Stacking of close-packed layers, with J₁, J₂, J₃, J₅, K and L

An infinite stack of close-packed layers has each layer in position A, B or C, unlike the one below. Let σᵢ = +1 if the step to layer i is A→B, B→C or C→A, and −1 otherwise. The energy is the sum over i of w = −J₁σᵢ₋₁σᵢ − J₂σᵢ₋₂σᵢ − J₃σᵢ₋₃σᵢ − J₅σᵢ₋₅σᵢ − Kσᵢ₋₅σᵢ₋₃σᵢ₋₂σᵢ − Lσᵢ₋₅σᵢ₋₄σᵢ₋₁σᵢ. Bound the least energy per layer, E₀, over all sequences, for (J₁, J₂, J₃, J₅, K, L) = (−2, 5, 5, −2, −1, −3), (−2, −1, −1, 3, −1, −1) and (−9, −8, −2, −1, −5, −3).

Call a layer h if its two neighbours have the same position, and c otherwise. Then σ changes sign exactly at the h layers, so the letters fix every term. A sequence is a walk v → v′ on 16 states, the last four symbols, and w(x) is the cost of appending x. For any function u, u(v′) − u(v) telescopes, so E₀ ≥ min [w + u(v′) − u(v)] over all steps. Any cycle's mean cost is an upper bound, and the best u reaches the minimum mean cycle.

For (−2, 5, 5, −2, −1, −3), no step is cheaper than appending h to chch, so E₀ ≥ −2 − 5 − 5 − 2 − 1 − 3 = −18.

v | w(c) | w(h)
cccc | −2 | 2
ccch | 12 | −12
cchc | 4 | −4
cchh | 6 | −6
chcc | −8 | 8
chch | 18 | −18
chhc | 6 | −6
chhh | 4 | −4
hccc | −14 | 14
hcch | 12 | −12
hchc | 0 | 0
hchh | −2 | 2
hhcc | −8 | 8
hhch | 6 | −6
hhhc | −2 | 2
hhhh | 0 | 0

Write the state as abde, with c = +1 and h = −1. A linear program finds the best polynomial u of each degree.
Karp's algorithm finds the cycle (cccchhhh) = 24R, which gives E₀ ≤ −11/2. Gaps are relative to the full range of the energy per layer, from the minimum to the maximum mean cycle, 29/2.
Degree 1, 4 coefficients: u = 2a + 2b − 4d − 4e gives E₀ ≥ −10, a gap of 31%.
Degree 2, 10 coefficients: u = 2ab + ad + 2bd + 4de − d gives E₀ ≥ −8, a gap of 17%.
Degree 3, 14 coefficients: u = (a − 8d − 9e + 9ab − 2ad + 10bd + 2be + 11de + 9abd + 11bde)/4 gives E₀ ≥ −11/2. Then no excess Δ = w + u(v′) − u(v) + 11/2 is negative:

v | u | Δ(c) | Δ(h)
cccc | 17/2 | 7/2 | 0
ccch | 1 | 19/2 | 0
cchc | −7 | 9/2 | 2
cchh | 15/2 | 13/2 | 0
chcc | −12 | 19/2 | 18
chch | −13/2 | 43/2 | 0
chhc | 5/2 | 13/2 | 0
chhh | 8 | 5/2 | 0
hccc | 0 | 0 | 41/2
hcch | −15/2 | 18 | 17/2
hchc | −17/2 | 2 | 15/2
hchh | 6 | 0 | 19/2
hhcc | −5/2 | 0 | 17/2
hhch | 3 | 0 | 5/2
hhhc | 1 | 0 | 19/2
hhhh | 13/2 | 0 | 11/2

Δ vanishes along hhhh → hhhc → hhcc → hccc → cccc → ccch → cchh → chhh → hhhh, which repeats (cccchhhh), the polytype 24R with layers ABCABCBCBCABCACACABCABAB, so E₀ = (2L − J₂)/2 = −11/2. No other cycle ties. A cheapest fault, …(cccchhhh) cccchhhcccchhhh (cccchhhh)…, pays 5/2 on chhh → hhhc. Now vary J₂ alone. As E₀ is concave, certificates at the crossings and limits (not shown) prove the whole table.

a ground state | E₀ | range
(ch) = 4H | 4 + J₂ | J₂ ≤ −55/2
(chchh) = 10H | (3J₂ − 35)/5 | −55/2 ≤ J₂ ≤ 5/2
(chh) = 9R | (J₂ − 19)/3 | 5/2 ≤ J₂ ≤ 4
(cccchhhh) = 24R | (−6 − J₂)/2 | 4 ≤ J₂ ≤ 12
(c) = 3C | 3 − J₂ | J₂ ≥ 12

For (−2, −1, −1, 3, −1, −1), no step is cheaper than appending h to cchc, so E₀ ≥ −2 − 1 + 1 − 3 − 1 − 1 = −7.

v | w(c) | w(h)
cccc | 3 | −3
ccch | 3 | −3
cchc | 7 | −7
cchh | −1 | 1
chcc | 7 | −7
chch | −1 | 1
chhc | −1 | 1
chhh | 7 | −7
hccc | 5 | −5
hcch | −3 | 3
hchc | −3 | 3
hchh | 5 | −5
hhcc | 1 | −1
hhch | 1 | −1
hhhc | 5 | −5
hhhh | −3 | 3

Karp's algorithm finds the cycle (cchch) = 15R, which gives E₀ ≤ −21/5. Gaps are relative to the full range, 8.
Degree 1, 4 coefficients: u = −a − b − d − e gives E₀ ≥ −5, a gap of 10%.
Degree 2, 10 coefficients: u = (4ab + ad − 2a − 6b − 4d − 8e − be − 4de)/5 gives E₀ ≥ −21/5. Then no excess Δ = w + u(v′) − u(v) + 21/5 is negative:

v | u | Δ(c) | Δ(h)
cccc | −4 | 36/5 | 32/5
ccch | 6/5 | 24/5 | 4/5
cchc | −6/5 | 48/5 | 0
cchh | 4/5 | 12/5 | 28/5
chcc | −14/5 | 44/5 | 0
chch | 8/5 | 0 | 4
chhc | 0 | 12/5 | 44/5
chhh | 6/5 | 64/5 | 0
hccc | −26/5 | 52/5 | 28/5
hcch | 0 | 0 | 8
hchc | −8/5 | 0 | 52/5
hchh | 2/5 | 44/5 | 0
hhcc | −4/5 | 4/5 | 4
hhch | 18/5 | 0 | 0
hhhc | 14/5 | 28/5 | 0
hhhh | 4 | 0 | 36/5

Δ vanishes along chch → hchc → chcc → hcch → cchc → chch, which repeats (cchch), the polytype 15R with layers ABCACBCABACABCB, so E₀ = (3J₂ + 3J₃ + 3L − J₁ − 5J₅ − K)/5 = −21/5. The only other such cycle, (chhhh) = 15R, shares no state with it, so there is no residual entropy. Now vary J₅ alone.

a ground state | E₀ | range
(chchh) = 10H | (5J₅ − 4)/5 | J₅ ≤ −4/5
(chchhhh) = 14H | (−12 − J₅)/7 | −4/5 ≤ J₅ ≤ −5/8
(cchchhhhch) = 10H | (−10 − 3J₅)/5 | −5/8 ≤ J₅ ≤ 2
(cchch) = 15R | (−6 − 5J₅)/5 | J₅ ≥ 2

For (−9, −8, −2, −1, −5, −3), no step is cheaper than appending h to cccc, so E₀ ≥ −9 − 8 − 2 − 1 − 5 − 3 = −28.

v | w(c) | w(h)
cccc | 28 | −28
ccch | −4 | 4
cchc | 22 | −22
cchh | 2 | −2
chcc | 16 | −16
chch | 8 | −8
chhc | 14 | −14
chhh | 10 | −10
hccc | 10 | −10
hcch | 2 | −2
hchc | 8 | −8
hchh | 4 | −4
hhcc | 22 | −22
hhch | −10 | 10
hhhc | 16 | −16
hhhh | −4 | 4

Karp's algorithm finds the cycle (chchhhh) = 14H, which gives E₀ ≤ −60/7. Gaps are relative to the full range, 256/7.
Degree 1, 4 coefficients: u = 3b − 6e gives E₀ ≥ −16, a gap of 20%.
Degree 2, 10 coefficients: u = (4ad + 2be − 3a − 9d − 18e − 6ab − 3bd − 12de)/3 gives E₀ ≥ −28/3, a gap of 2.1%.
Degree 3, 14 coefficients: u = (4ad − 20a − 20b − 28d − 36e − 25ab − 4ae − 16bd − 26de − 10abe)/7 gives E₀ ≥ −60/7. Then no excess Δ = w + u(v′) − u(v) + 60/7 is negative:

v | u | Δ(c) | Δ(h)
cccc | −181/7 | 256/7 | 16/7
ccch | −29/7 | 12/7 | 116/7
cchc | −7 | 32 | 4
cchh | −1/7 | 104/7 | 12
chcc | −39/7 | 20 | 12/7
chch | 73/7 | 120/7 | 0
chhc | 29/7 | 60/7 | 0
chhh | 37/7 | 108/7 | 0
hccc | −71/7 | 20/7 | 32/7
hcch | 25/7 | 0 | 20/7
hchc | 11 | 0 | 0
hchh | 69/7 | 48/7 | 0
hhcc | −69/7 | 212/7 | 0
hhch | 67/7 | 0 | 132/7
hhhc | 15/7 | 88/7 | 0
hhhh | 47/7 | 0 | 88/7

Δ vanishes along hhhh → hhhc → hhch → hchc → chch → hchh → chhh → hhhh, which repeats (chchhhh), the polytype 14H with layers ABCBABABACABAB, so E₀ = (3J₁ + J₂ − J₃ − J₅ + 5K + L)/7 = −60/7. No other cycle ties. A cheapest fault, …(chchhhh) chcchchhhh (chchhhh)…, pays 12/7 on chcc → hcch and 4 on cchc → chch, or 40/7 in all. Now vary L alone.

a ground state | E₀ | range
(cchchhch) = 8H | L − 4 | L ≤ −11/2
(cchchhhhch) = 10H | (3L − 31)/5 | −11/2 ≤ L ≤ −17/4
(chchhhh) = 14H | (L − 57)/7 | −17/4 ≤ L ≤ 12/5
(chchhh) = 6H | (−21 − L)/3 | 12/5 ≤ L ≤ 3
(cchh) = 12R | −5 − L | L ≥ 3